Exactly solvable pieces for the mixed-spin (1/2, 1) Heisenberg model on the bond-decorated lonsdaleite lattice, J = (1, 1)

Spins 1/2 (A and C sites) and 1 (B sites) sit on the infinite lonsdaleite lattice with an extra site on every bond. Its 3D cell has twelve sites (A1 to A4, B1 to B6, C1, C2), and B3(0,1,0) is B3 shifted by (0,1,0) cells. Each cell's 16 bonds form two symmetry classes:
class 1, J₁ = 1: A1–B1, A1–B2, A1–B3(0,1,0), A2–B1, A2–B2(1,0,0), A2–B3, A3–B4, A3–B5(−1,0,0), A3–B6, A4–B4, A4–B5, A4–B6(0,−1,0) (making sheets)
class 2, J₂ = 1: A1–C1, A2–C2, A3–C1, A4–C2(0,0,1) (making three-site paths)
H = Σ J Sᵢ·Sⱼ counts each bond once, with ħ = 1. Bound the ground-state energy per site, e.

Decimal bounds are rounded outwards (lower ones down, upper ones up). Gaps and percentages come from the printed numbers.

Let cₖ be the mean of ⟨S·S⟩ over class k. The classes have 1 and 1/3 bonds per site, so e = c₁ + (1/3)c₂. An operator inequality on a small piece, averaged over its symmetry copies, constrains c₁ and c₂ in any state. Minimizing e under such constraints gives a lower bound. A piece's sites are numbered as listed, and a sum of spins shares its letter with its quantum number.

Single bonds allow −1 ≤ c₁ ≤ 1/2 for spins 1/2 and 1 and −3/4 ≤ c₂ ≤ 1/4 for spins 1/2 and 1/2, so e ≥ −5/4, with the optimum c = (−1, −3/4).

Stars.
(a) On the four-arm star {A1, C1, B1, B2, B3(0,1,0)}, K = S₂+S₃+S₄+S₅ and T = S₁+K give S₁·K = (1/2)T(T+1) − (1/2)K(K+1) − 3/8, with minimum −9/4 at (K, T) = (7/2, 3) (next −7/4 at (5/2, 2), then −5/4 at (3/2, 1)). Its bonds 1–3, 1–4, 1–5 (class 1) and 1–2 (class 2) give 3c₁ + c₂ ≥ −9/4, which the last optimum's −15/4 violates.
By (a), e = (1/3)(3c₁ + c₂) ≥ −3/4, now at c = (−7/12, −1/2).

Trial states give upper bounds.
Put B1, B2, B3, B4, B5, B6, C1 and C2 down and A1, A2, A3 and A4 up in every cell. Then 12 of 12 and 4 of 4 bonds are antiparallel, so c = (−1/2, −1/4) and e ≤ −7/12 < −0.5833.
On each antiparallel bond, with i up and j down, now apply exp(−2iθ SˣᵢSʸⱼ), and write s = sin θ, u = cos θ. These gates commute, and a partner of spin S shortens a site's mean spin by u^(2S). Summing 2S over a site's partners gives m = 7 (A1, A2, A3, A4) and 2 (B1, B2, B3, B4, B5, B6, C1, C2). With g = uᵐ⁻¹, a gated bond's ⟨S·S⟩ is multiplied by gᵢgⱼ + s(gᵢ + gⱼ):
  c₁ = −(1/2)u⁷ − (1/2)su − (1/2)su⁶
  c₂ = −(1/4)u⁷ − (1/4)su − (1/4)su⁶
At s = 0.24, c ≈ (−0.6232, −0.3116) and e ≤ −0.7270.

Each row keeps the pieces above it, except in the last column. Gaps run from the exact fractions above to the −0.7270 of the gated state, relative to its magnitude.
pieces added | inequalities kept for these pieces (the strongest for each left side) | e ≥ | gap | e ≥ from these and single bonds
single bonds | 4 | −1.2500 | 72% | −1.2500
stars | 5 | −0.7500 | 3.2% | −0.7500
Of the inequalities kept in all rows together, four aren't printed above, as no bound in the table needs them.

So −0.7500 ≤ e ≤ −0.7270. With e ≤ −0.7270, the inequalities above force −0.834 ≤ c₁ ≤ −0.477.

Varying J₂ alone also uses:
  2c₂ ≥ −1, from equal weights on the two-arm star {C1, A1, A3}
  3c₁ ≥ −2, from equal weights on the three-arm star {A1, B1, B2, B3(0,1,0)}
The bound is then a broken line:
J₂ | optimal c | e ≥
0 to 1 | (−2/3, −1/4) | −2/3 − (1/12)J₂
1 to 2 | (−7/12, −1/2) | −7/12 − (1/6)J₂